One electron on the bare nuclei of C₄H₇FO (SMILES C=CC(F)CO)

The 13 nuclei of C₄H₇FO are fixed by this idealized Z-matrix, in bohr and degrees:
C1
C2 C1 2.55
C3 C2 2.85 C1 125
F4 C3 2.6 C2 109 C1 120
C5 C3 2.9 C2 113 C1 −120
O6 C5 2.7 C3 112 C2 −65
H7 C1 2.05 C2 121 C3 180
H8 C1 2.05 C2 122 C3 0
H9 C2 2.05 C1 119 H7 0
H10 C3 2.05 C2 111 C1 0
H11 C5 2.05 C3 110 C2 180
H12 C5 2.05 C3 111 C2 55
H13 O6 1.85 C5 106 C3 −45
One nonrelativistic electron in ℝ³ has H = −½Δ − Σ Zᵢ/rᵢ in atomic units. We enclose the deepest levels of this ion, C₄H₇FO⁴⁷⁺.

Bounds are rounded outwards (lower ones down, upper ones up). Percentages come from the printed numbers.

Near a nucleus Z, the other 12 attract by Φ + U₁ + U₂ + …, where the multipole Uₗ has the angular mean square (Mₗrˡ)²/(2l+1), so M₁ is the field. Its 1s level should be near e = −Z²/2 − Φ. Distances are shown rounded, but all sums use them unrounded.
C1: Φ = 6/2.55 + 6/4.79 + 9/6.49 + 6/6.84 + 8/8.12 + 2×1/2.05 + 1/3.97 + 1/5.05 + 1/8.51 + 1/6.75 + 1/8.46 ≈ 8.664, so e ≈ −26.664. The fields, 0.92 from C2, 0.26 from C3, 0.24 from H7, 0.24 from H8 and 8 more, combine to M₁ = 1.46; M₂ = 0.471 and M₃ = 0.214.
C2: Φ = 6/2.55 + 6/2.85 + 9/4.44 + 6/4.79 + 8/5.73 + 1/4.01 + 1/4.03 + 1/2.05 + 1/4.06 + 1/6.55 + 1/5.23 + 1/5.92 ≈ 10.877, so e ≈ −28.877. The fields, 0.92 from C1, 0.74 from C3, 0.46 from F4, 0.26 from C5 and 8 more, combine to M₁ = 0.937; M₂ = 0.551 and M₃ = 0.238.
C3: Φ = 6/4.79 + 6/2.85 + 9/2.6 + 6/2.9 + 8/4.64 + 1/6.65 + 1/5.30 + 1/4.18 + 1/2.05 + 1/4.08 + 1/4.11 + 1/4.70 ≈ 12.378, so e ≈ −30.378. The fields, 1.3 from F4, 0.74 from C2, 0.71 from C5, 0.37 from O6 and 8 more, combine to M₁ = 1.04; M₂ = 0.297 and M₃ = 0.339.
F4: Φ = 6/6.49 + 6/4.44 + 6/2.6 + 6/4.45 + 8/5.25 + 1/8.16 + 1/7.11 + 1/5.10 + 1/3.80 + 1/4.93 + 1/6.24 + 1/4.33 ≈ 8.770, so e ≈ −49.270. The fields, 0.89 from C3, 0.30 from C2, 0.30 from C5, 0.29 from O6 and 8 more, combine to M₁ = 1.83; M₂ = 0.420 and M₃ = 0.129.
C5: Φ = 6/6.84 + 6/4.79 + 6/2.9 + 9/4.45 + 8/2.7 + 1/8.50 + 1/7.42 + 1/5.43 + 1/4.01 + 2×1/2.05 + 1/3.67 ≈ 11.117, so e ≈ −29.117. The fields, 1.1 from O6, 0.71 from C3, 0.45 from F4, 0.26 from C2 and 8 more, combine to M₁ = 1.42; M₂ = 0.279 and M₃ = 0.270.
O6: Φ = 6/8.12 + 6/5.73 + 6/4.64 + 9/5.25 + 6/2.7 + 1/9.40 + 1/9.23 + 1/5.34 + 1/6.34 + 1/3.76 + 1/3.85 + 1/1.85 ≈ 8.640, so e ≈ −40.640. The fields, 0.82 from C5, 0.33 from F4, 0.29 from H13, 0.28 from C3 and 8 more, combine to M₁ = 1.68; M₂ = 0.331 and M₃ = 0.160.

Cutting space into disjoint balls and their exterior, with Neumann conditions, lowers every level. For a nucleus alone in a ball of radius d, the slopes of hydrogen's regular s and p solutions at Zd give floors, in units of Z²: F (d = 1.1) has its first two levels above −0.501×81 and −0.142×81; O (d = 1) has its first two levels above −0.501×64 and −0.159×64; C (d = 0.9) has its first two levels above −0.504×36 and −0.183×36; H (d = 0.5) has no level under −3.056. In C3's ball the others attract by at most Σ Z/(distance − 0.9) ≈ 6/3.89 + 6/1.95 + 9/1.7 + 6/2 + 8/3.74 + 1/5.75 + 1/4.40 + 1/3.28 + 1/1.15 + 1/3.18 + 1/3.21 + 1/3.80, which rounds up to 17.6. The exterior's potential is harmonic, so it is lowest on some ball's surface. For each ball, here are that attraction, the floors under its first two levels, and the floor under the potential on its surface.
ball | others | first | second | surface
C1 | 11.7 | −29.9 | −18.3 | −18.4
C2 | 14.9 | −33.1 | −21.5 | −21.6
C3 | 17.6 | −35.8 | −24.2 | −24.3
F4 | 12.4 | −53.0 | −24.0 | −20.6
C5 | 15.5 | −33.7 | −22.1 | −22.2
O6 | 12.0 | −44.1 | −22.2 | −20.0
H13 (the worst H) | 14.6 | −17.7 | – | −16.6
So at most 6 levels lie under ρ = −24.3, set by C3's surface, and the ground energy is at least −53, against −1152 for the united atom.

With that count, Temple's lower bound lies about σ²/(−24.3 − e) under the energy of a trial function with variance σ². A plain 1s has σ² ≈ M₁²/Z² + 9M₂²/2Z⁴ + 45M₃²/Z⁶. The factor 1 + Σ Uₗ(1/(lZ²) + r/((l+1)Z)), over l ≤ L, cancels those multipoles and gains about 9M₁²/4Z⁴ + 15M₂²/2Z⁶ + 525M₃²/8Z⁸.
C1: σ² ≈ 1.46²/36 + 0.471²/288 + 0.214²/1037 ≈ 0.060, and with every remainder bounded it is at most 0.061, costing 0.061/2.36 = 0.026. Polarizing gains 0.0037 + 3.6×10⁻⁵ + 1.8×10⁻⁶, and leaves σ² ≤ 0.0014, 0.00022, 0.00015 for L = 1, 2, 3.
C2: σ² ≈ 0.937²/36 + 0.551²/288 + 0.238²/1037 ≈ 0.025, and with every remainder bounded it is at most 0.026, costing 0.026/4.58 = 0.0057. Polarizing gains 0.0015 + 4.9×10⁻⁵ + 2.2×10⁻⁶, and leaves σ² ≤ 0.0013, 0.00011, 3.4×10⁻⁵ for L = 1, 2, 3.
C3: σ² ≈ 1.04²/36 + 0.297²/288 + 0.339²/1037 ≈ 0.030, and with every remainder bounded it is at most 0.031, costing 0.031/6.08 = 0.0051. Polarizing gains 0.0019 + 1.4×10⁻⁵ + 4.5×10⁻⁶, and leaves σ² ≤ 0.00046, 0.00019, 4.7×10⁻⁵ for L = 1, 2, 3.
F4: σ² ≈ 1.83²/81 + 0.420²/1458 + 0.129²/11810 ≈ 0.041, and with every remainder bounded it is at most 0.042, costing 0.042/25.0 = 0.0017. Polarizing gains 0.0011 + 2.5×10⁻⁶ + 2.5×10⁻⁸, and leaves σ² ≤ 0.00018, 1.2×10⁻⁵, 9.9×10⁻⁶ for L = 1, 2, 3.
C5: σ² ≈ 1.42²/36 + 0.279²/288 + 0.270²/1037 ≈ 0.056, and with every remainder bounded it is at most 0.057, costing 0.057/4.82 = 0.012. Polarizing gains 0.0035 + 1.3×10⁻⁵ + 2.8×10⁻⁶, and leaves σ² ≤ 0.00051, 0.00021, 0.00012 for L = 1, 2, 3.
O6: σ² ≈ 1.68²/64 + 0.331²/910 + 0.160²/5825 ≈ 0.044, and with every remainder bounded it is at most 0.045, costing 0.045/16.3 = 0.0028. Polarizing gains 0.0016 + 3.1×10⁻⁶ + 1.0×10⁻⁷, and leaves σ² ≤ 0.00019, 2.5×10⁻⁵, 1.9×10⁻⁵ for L = 1, 2, 3.

Lehmann's method treats the 6 functions together: if (H−λ)(H−ρ) is negative on the span of m of them, m levels lie between λ and ρ. Terms between sites are bounded by Cauchy–Schwarz. This and Ritz's upper bounds take 0.8 s of interval arithmetic. The table has each level's enclosure without polarization, its widths before rounding as L grows, and the best enclosure.
level | near | L=0 | widths at L=1, 2, 3 | best | width/Φ
1 | F4 | [−49.2721, −49.2703] | 7×10⁻⁶, 4×10⁻⁷, 3×10⁻⁷ | [−49.2715492, −49.2715488] | 5×10⁻⁶%
2 | O6 | [−40.6424, −40.6395] | 1×10⁻⁵, 1×10⁻⁶, 1×10⁻⁶ | [−40.641153, −40.641151] | 2×10⁻⁵%
3 | C3 | [−30.3829, −30.3777] | 7×10⁻⁵, 3×10⁻⁵, 8×10⁻⁶ | [−30.379676, −30.379667] | 7×10⁻⁵%
4 | C5 | [−29.130, −29.117] | 0.0001, 4×10⁻⁵, 2×10⁻⁵ | [−29.12083, −29.12080] | 0.0003%
5 | C2 | [−28.8824, −28.8767] | 0.0003, 2×10⁻⁵, 7×10⁻⁶ | [−28.878303, −28.878295] | 7×10⁻⁵%
6 | C1 | [−26.690, −26.663] | 0.0006, 9×10⁻⁵, 6×10⁻⁵ | [−26.66753, −26.66746] | 0.0008%

The C levels spread over at least 3.71, from C3 up to C1. To more digits C1's e is in [−26.6636763, −26.6636762], so level 6 lies between 0.00378 and 0.00386 below it. The balls' −53 was 7.6% too low.